Dicke model of 5 qubits with a diamagnetic term

N = 5 qubits with Pauli matrices X, Y, Z couple to an untruncated mode through q = a + a† and y = ΣXᵢ/√N. In units of a's quantum,
H = a†a + ΣZᵢ + 0.25q² + 0.4qy.
Enclose the ground energy E over all spin sectors, and ⟨q²⟩.

Bounds and percentage ranges are rounded outwards (lower ends down, upper ends up), and product states' energies are rounded up. Gaps and percentage errors come from the printed numbers.

With |A|² = A†A, a†a = |a − a†|²/4 + q²/4 − 1/2, so the commuting coordinates x = (q, y) have the potential xᵀKx/4, with K = [2, 0.8; 0.8, 0]. The qubits' splitting is Δ = 2. If their total spin were an oscillator (Holstein–Primakoff), the squared frequencies would be the eigenvalues of diag(1, 2)(K + diag(0, 2)), so z² − 6z + 6.72 = 0 and z ≈ 1.49, 4.51. The unrounded roots estimate E as (Σ√z − 3)/2 − 5 ≈ −4.8278313. A product state with ⟨X⟩ = 0, and each mode in its best Gaussian state, gives E ≤ −4.792893. Ritz's method on 486 permutation-symmetric states about it gives E ≤ −4.827537, a gain of C ≈ 0.0346.

From below, subtract |A|²/4 for one operator A on each mode and each qubit, as if the ground state were a Gaussian in x.
For a: A = (a − a†) + 1.373q + 0.239y. Its commutator leaves (1.373 − 1)/2 = 0.1865.
For a qubit: A = −icY + 1.422(X − y/√5) + (0.336q + 1.401y)/√5. Its own X has the weight 1.422 + (1.401 − 1.422)/5 = 1.4178, so c = 2/1.4178 ≈ 1.4106362 makes the commutator supply Z. In the sum over the group, Σ(X − y/√N)² = N − y² and its cross terms cancel, so the group costs 5(c² + 1.422²)/4 ≤ 5.014974.
Let W's rows be the linear forms in x that end each A. What is left of K is
K + diag(0, 1.422²) − WᵀW = [0.001975, 0.001117; 0.001117, 0.002162].
That is positive semidefinite, with the nonzero pivots 0.0020, 0.0015, so E ≥ 0.1865 − 5.014974 = −4.828474.

With more digits, and with parts of W left out:
restriction | lower bound | gap/C | time
no x in the mode's A (adiabatic) | −5.501 | 19 | 8 ms
W diagonal | −5.168 | 9.8 | 9 ms
no q in the qubits' A | −4.876 | 1.4 | 9 ms
no y in the mode's A | −4.852 | 0.71 | 8 ms
no restriction | −4.827634 | 0.0028 | 8 ms
The oscillator estimate is too low by 0.57% to 0.86% of C.

Re-optimized squares give H + 0.01q² ≥ −4.82008 and H − 0.01q² ≥ −4.835277. Subtracting E ≤ −4.827537 and dividing shows 0.7457 ≤ ⟨q²⟩ ≤ 0.774 in the ground state, where a's vacuum has 1.

With one thing changed, and C taken afresh in each row:
change | product state's energy (⟨X⟩ = 0) | oscillator estimate | E | gap/C
mode–qubit couplings × 0.25 | −4.7928932 | −4.7949708 | [−4.7949703, −4.7949698] | 2.4e-4
× 0.5 | −4.7928932 | −4.8012826 | [−4.8012723, −4.8012669] | 6.4e-4
× 0.75 | −4.792893 | −4.812080 | [−4.812023, −4.811995] | 0.0015
× 1.5 | −4.79289 | −4.87785 | [−4.87651, −4.87582] | 0.0083
× 2 | −4.7928 | −4.9675 | [−4.9600, −4.9561] | 0.024
each N × 4 | −19.792893 | −19.827831 | [−19.827782, −19.827756] | 7.5e-4
each N × 20 | −99.7928932 | −99.8278313 | [−99.8278217, −99.8278162] | 1.6e-4